Testing a bound from the variance for a quartic-plus-sextic potential on the line

(a) A particle on the line has H = −d²/dx² + V with V = x⁶/4 + x⁴/4 (ħ²/2m = 1). E₀ is its lowest energy. The ground state has no node, so work among even states. By symmetry all formulas are written for x > 0. The state ψ = φ = e^(−3x²/4) has mean energy η and variance σ². Let C = η − σ. Prove or refute the claim E₀ ≥ C.
(b) A particle on the line has H = −d²/dx² + V with V = x⁶/4 + 4x⁴ (ħ²/2m = 1). The state ψ = φ = e^(−5x²/4) has mean energy η and variance σ². The rest is as in (a).
(c) A particle on the line has H = −d²/dx² + V with V = x⁶/4 + 9x⁴ (ħ²/2m = 1). The state ψ = φ = e^(−3x²/2) has mean energy η and variance σ². The rest is as in (a).

Bounds are rounded outwards (lower ones down, upper ones up), energy variances are rounded up, and in the proof C is rounded towards E₀. Gaps and percentages come from the rounded numbers as printed.

(a) For ψ = φ = e^(−3x²/4), (H − 3/2)ψ = (x⁶/4 + x⁴/4 − 9x²/4)φ. Averaging over the normalized φ², ⟨xⁿ⁺²⟩/⟨xⁿ⟩ = (n + 1)/3, so ⟨x²⟩ = 1/3, ⟨x⁴⟩ = 1/3, ⟨x⁶⟩ = 5/9, ⟨x⁸⟩ = 35/27, ⟨x¹⁰⟩ = 35/9 and ⟨x¹²⟩ = 385/27. Then
  (ψ, (H − 3/2)ψ) = ⟨x⁶/4 + x⁴/4 − 9x²/4⟩ = 5/36 + 1/12 − 3/4 = −19/36
  ‖(H − 3/2)ψ‖² = ⟨x¹²/16 + x¹⁰/8 − 17x⁸/16 − 9x⁶/8 + 81x⁴/16⟩ = 385/432 + 35/72 − 595/432 − 5/8 + 27/16 = 17/16
so η = 3/2 − 19/36 = 35/36 and σ² = 17/16 − (19/36)² = 127/162. So C = 35/36 − √(127/162) = 35/36 − √254/18 < 0.087. Some point of the spectrum lies within σ of η, but it need not be the lowest.

For real W(x), integrating ‖ψ′ + Wψ‖² by parts gives H = A†A + U, with A = d/dx + W and U = V + W′ − W² (W(0) = 0 leaves no boundary term). As A†A ≥ 0, E₀ ≥ inf U, and a number lies under U if the difference can be written with no negative term. With W = ax, U = x⁶/4 + x⁴/4 − a²x² + a, and inf U is largest near a = 0.788. For W = x,
  W′ = 1 and W² = x²
  U = x⁶/4 + x⁴/4 − x² + 1
  U − 3/8 = x⁶/4 + x⁴/4 − x² + 5/8 = (x² − 1)²(x²/4 + 5/8) + x⁴/8 ≥ 0
so E₀ ≥ 3/8 = 0.375. That exceeds C, so the claim is true here.

Upper bound. The mean energy of any trial state is at least E₀. The state ψ = e^(−ax²/2) has ⟨xⁿ⁺²⟩/⟨xⁿ⟩ = (n + 1)/(2a), and kinetic energy a/2. So ⟨H⟩ = a/2 + 15/(32a³) + 3/(16a²), which has a minimum near a = 1.40, and a = 3/2 gives E₀ ≤ 3/4 + 5/36 + 1/12 = 35/36 < 0.973.

A more flexible state does better. Take ψ = (1 + 3x²/4)φ with φ = e^(−9x²/8), so that ψ′/φ = −27x³/16 − 3x/4. Averaging over the normalized φ², ⟨xⁿ⁺²⟩/⟨xⁿ⟩ = 2(n + 1)/9, so ⟨x²⟩ = 2/9, ⟨x⁴⟩ = 4/27, ⟨x⁶⟩ = 40/243, ⟨x⁸⟩ = 560/2187 and ⟨x¹⁰⟩ = 1120/2187. Then
  norm = ⟨9x⁴/16 + 3x²/2 + 1⟩ = 1/12 + 1/3 + 1 = 17/12
  kinetic = ⟨729x⁶/256 + 81x⁴/32 + 9x²/16⟩ = 15/32 + 3/8 + 1/8 = 31/32
  potential = ⟨9x¹⁰/64 + 33x⁸/64 + 5x⁶/8 + x⁴/4⟩ = 35/486 + 385/2916 + 25/243 + 1/27 = 1003/2916
and E₀ ≤ (31/32 + 1003/2916)/(17/12) = 30623/33048 < 0.927.

So 0.375 ≤ E₀ ≤ 0.927, a gap of 60% of the zero-point energy. Numerically (uncertified) E₀ ≈ 0.9202. On the same scale the lower bound misses it by 59%, and the upper bounds 0.973 and 0.927 by 5.7% and 0.74%. C ≈ 0.0868 lies below the numerical E₀ by 91% of that scale. The next level in this sector is near 7.04, against η ≈ 0.972.

(b) For ψ = φ = e^(−5x²/4), (H − 5/2)ψ = (x⁶/4 + 4x⁴ − 25x²/4)φ. Averaging over the normalized φ², ⟨xⁿ⁺²⟩/⟨xⁿ⟩ = (n + 1)/5, so ⟨x²⟩ = 1/5, ⟨x⁴⟩ = 3/25, ⟨x⁶⟩ = 3/25, ⟨x⁸⟩ = 21/125, ⟨x¹⁰⟩ = 189/625 and ⟨x¹²⟩ = 2079/3125. Then
  (ψ, (H − 5/2)ψ) = ⟨x⁶/4 + 4x⁴ − 25x²/4⟩ = 3/100 + 12/25 − 5/4 = −37/50
  ‖(H − 5/2)ψ‖² = ⟨x¹²/16 + 2x¹⁰ + 103x⁸/8 − 50x⁶ + 625x⁴/16⟩ = 2079/50000 + 378/625 + 2163/1000 − 6 + 75/16 = 18711/12500
so η = 5/2 − 37/50 = 44/25 and σ² = 18711/12500 − (37/50)² = 5933/6250. So C = 44/25 − √(5933/6250) < 0.79.

With W = ax, U = x⁶/4 + 4x⁴ − a²x² + a, and inf U is largest near a = 1.60. For W = 2x,
  W′ = 2 and W² = 4x²
  U = x⁶/4 + 4x⁴ − 4x² + 2
  U − 1 = x⁶/4 + 4x⁴ − 4x² + 1 = 4(x² − 1/2)² + x⁶/4 ≥ 0
so E₀ ≥ 1. That exceeds C, so the claim is true here. From above, E₀ ≤ η.

So 1.00 ≤ E₀ ≤ 1.76, a gap of 44% of the zero-point energy. Numerically (uncertified) E₀ ≈ 1.715. On the same scale the lower bound misses it by 42%, and the upper by 2.6%. C ≈ 0.786 lies below the numerical E₀ by 54% of that scale. The next level in this sector is near 12.2, against η ≈ 1.76.

(c) For ψ = φ = e^(−3x²/2), (H − 3)ψ = (x⁶/4 + 9x⁴ − 9x²)φ. Averaging over the normalized φ², ⟨xⁿ⁺²⟩/⟨xⁿ⟩ = (n + 1)/6, so ⟨x²⟩ = 1/6, ⟨x⁴⟩ = 1/12, ⟨x⁶⟩ = 5/72, ⟨x⁸⟩ = 35/432, ⟨x¹⁰⟩ = 35/288 and ⟨x¹²⟩ = 385/1728. Then
  (ψ, (H − 3)ψ) = ⟨x⁶/4 + 9x⁴ − 9x²⟩ = 5/288 + 3/4 − 3/2 = −211/288
  ‖(H − 3)ψ‖² = ⟨x¹²/16 + 9x¹⁰/2 + 153x⁸/2 − 162x⁶ + 81x⁴⟩ = 385/27648 + 35/64 + 595/96 − 45/4 + 27/4 = 62449/27648
so η = 3 − 211/288 = 653/288 and σ² = 62449/27648 − (211/288)² < 1.73. Exactly, σ² = 71413/41472, so C = 653/288 − √(71413/41472) < 0.96.

With W = ax, U = x⁶/4 + 9x⁴ − a²x² + a, and inf U is largest near a = 2.09. For W = 2x,
  W′ = 2 and W² = 4x²
  U = x⁶/4 + 9x⁴ − 4x² + 2
  U − 3/2 = x⁶/4 + 9x⁴ − 4x² + 1/2 = 8(x² − 1/4)² + x⁶/4 + x⁴ ≥ 0
so E₀ ≥ 3/2 = 1.5. That exceeds C, so the claim is true here. From above, E₀ ≤ η.

So 1.50 ≤ E₀ ≤ 2.27, a gap of 35% of the zero-point energy. Numerically (uncertified) E₀ ≈ 2.220. On the same scale the lower bound misses it by 32%, and the upper by 2.3%. C ≈ 0.955 lies below the numerical E₀ by 57% of that scale. The next level in this sector is near 15.7, against η ≈ 2.27.